The best order of 7 unequal inverse-square repellers on a ring

7 classical particles move on a circle of radius 1: 1 of kind A (charge q = 1), 3 of kind B (charge q = 2), 1 of kind C (charge q = 3), 1 of kind D (charge q = 6) and 1 of kind E (charge q = 9). A pair at chord distance r adds qq′/r². Find the order in the ground state, and enclose its energy E₀.

Bounds, including the cost of other orders, are rounded outwards (lower ones down, upper ones up), and the closest rival's energy down and its slack up. Percentages come from the printed bounds.

Clusters first. Each pair is best off diametrically opposite, which gives AB 3 × 0.5, AC 1 × 0.75, AD 1 × 1.5, AE 1 × 2.25, BB 3 × 1, BC 3 × 1.5, BD 3 × 3, BE 3 × 4.5, CD 1 × 4.5, CE 1 × 6.75, DE 1 × 13.5. So E₀ ≥ 60.75. The sum of a triple's three such pair energies has the minimum (certified as below) ABB 2.618 (×3), ABC 3.547 (×3), ABD 6.204 (×3), ABE 8.770 (×3), ACD 8.311 (×1), ACE 11.722 (×1), ADE 20.250 (×1), BBB 4.000 (×1), BBC 5.303 (×3), BBD 9.000 (×3), BBE 12.541 (×3), BCD 11.638 (×3), BCE 16.113 (×3), BDE 26.268 (×3), CDE 31.919 (×1). Each pair lies in 5 triples, and dividing the total by 5 gives E₀ ≥ 76.44. The 35 clusters of 4, divided by 10, give 91.64. The 21 clusters of 5, divided by 10, give 107.13.

In a fixed cyclic order a pair's angle θ stays between 0 and 2π, and with r = 2 sin(θ/2) its energy has a second derivative of at least (1/8)qq′. Under shifts δ with Σqδ = 0, the pairs' Taylor terms ½ × (1/8)qq′(δ − δ′)² add up to (25/16)Σqδ², as Σq = 25. So trial angles with net torques G (per radian) bound their whole order by E ≥ E_trial − Σ (4/25)G²/q. Take ACBDBBE at 0, 39.6, 85.4, 141.8, 198.2, 239.8, 304.2 degrees. For each later particle, a row gives the distance, the pair energy and the torque on that particle, each calculated from the angles.
A₁ | 0.677, 6.5363, 18.155 | 1.356, 1.0872, 1.178 | 1.89, 1.6799, 0.582 | 1.975, 0.5128, −0.082 | 1.734, 0.6653, −0.383 | 0.936, 10.2759, −19.408
C₂ | 0.778, 9.9064, 23.452 | 1.556, 7.4299, 5.995 | 1.965, 1.5536, 0.294 | 1.969, 1.5476, −0.276 | 1.479, 12.3388, −11.227
B₃ | 0.945, 13.4346, 25.055 | 1.666, 1.4414, 0.958 | 1.95, 1.0516, 0.239 | 1.886, 5.0581, −1.781
D₄ | 0.945, 13.4346, 25.055 | 1.509, 5.267, 4.579 | 1.976, 13.8235, 2.14
B₅ | 0.71, 7.9302, 20.876 | 1.597, 7.0553, 5.317
B₆ | 1.066, 15.8475, 25.165
particle | G | slack
A₁ | −0.042 | 0.00028
C₂ | −0.083 | 0.00037
B₃ | 0.159 | 0.0020
D₄ | −0.142 | 0.00054
B₅ | 0.032 | 8.2×10⁻⁵
B₆ | −0.13 | 0.0014
E₇ | 0.206 | 0.00075
The rows' pair energies sum to 20.7574 + 32.7763 + 20.9857 + 32.5251 + 14.9855 + 15.8475. The minimum for ACBDBBE is therefore in [137.8720, 137.8775].

trial for ACBDBBE | lower | upper | gap/E₀
equal spacing | −58 | 145 | 147%
equilibrium rounded to 5° | 131.4 | 138.2 | 4.9%
equilibrium rounded to 1° | 136.92 | 137.91 | 0.72%
equilibrium rounded to 0.1° | 137.8720 | 137.8775 | 0.0040%
Measured from the final upper bound, the cluster bounds leave 56%, 45%, 34% and 22%.

The closest rival, ABDBCBE, taken at 0, 35.2, 91.7, 148, 193.7, 240, 304.5, has the torques −0.021, 0.079, −0.076, −0.146, 0.273, −0.178, 0.069, so it can't go below its energy less its slack, 137.9417 − 0.0091 = 137.9326. Certifying all 60 orders (up to rotation and reflection) at their equilibria, in interval arithmetic, took 0.2 s. The table has the lowest 14 and the highest two.
rank | order | spacings, each to the nearest degree | E, at least
1 | ACBDBBE | 40, 46, 56, 56, 42, 64, 56 | 137.87717
2 | ABDBCBE | 35, 56, 56, 46, 46, 65, 55 | 137.9415
3 | ACBEBBD | 39, 46, 65, 64, 42, 56, 48 | 138.050
4 | ABEBCBD | 35, 64, 65, 46, 46, 56, 48 | 138.117
5 | ABCDBBE | 35, 46, 62, 56, 42, 64, 55 | 138.171
6 | ABDCBBE | 35, 56, 62, 45, 41, 64, 55 | 138.199
7 | ACDBBBE | 40, 63, 56, 40, 41, 64, 56 | 138.253
8 | ABBDCBE | 35, 40, 56, 63, 47, 65, 55 | 138.259
9 | ADBCBBE | 51, 56, 46, 45, 41, 64, 58 | 138.279
10 | ABCBDBE | 35, 45, 46, 56, 58, 66, 55 | 138.294
11 | ACBBDBE | 39, 45, 40, 56, 58, 66, 56 | 138.311
12 | ADBBCBE | 51, 56, 40, 45, 46, 64, 58 | 138.333
13 | ABEBBCD | 35, 64, 64, 41, 45, 62, 48 | 138.369
14 | ABDBBCE | 35, 56, 56, 41, 46, 71, 55 | 138.420
59 | ABBCEDB | 32, 39, 45, 70, 85, 55, 33 | 141.46
60 | ABBDECB | 32, 39, 55, 85, 70, 45, 32 | 141.51
The first equilibrium's energy is at most 137.87718. So 137.87717 ≤ E₀ ≤ 137.87718, and the ground state is ACBDBBE. Any inequivalent order costs at least 0.064 more, about 0.046% of E₀.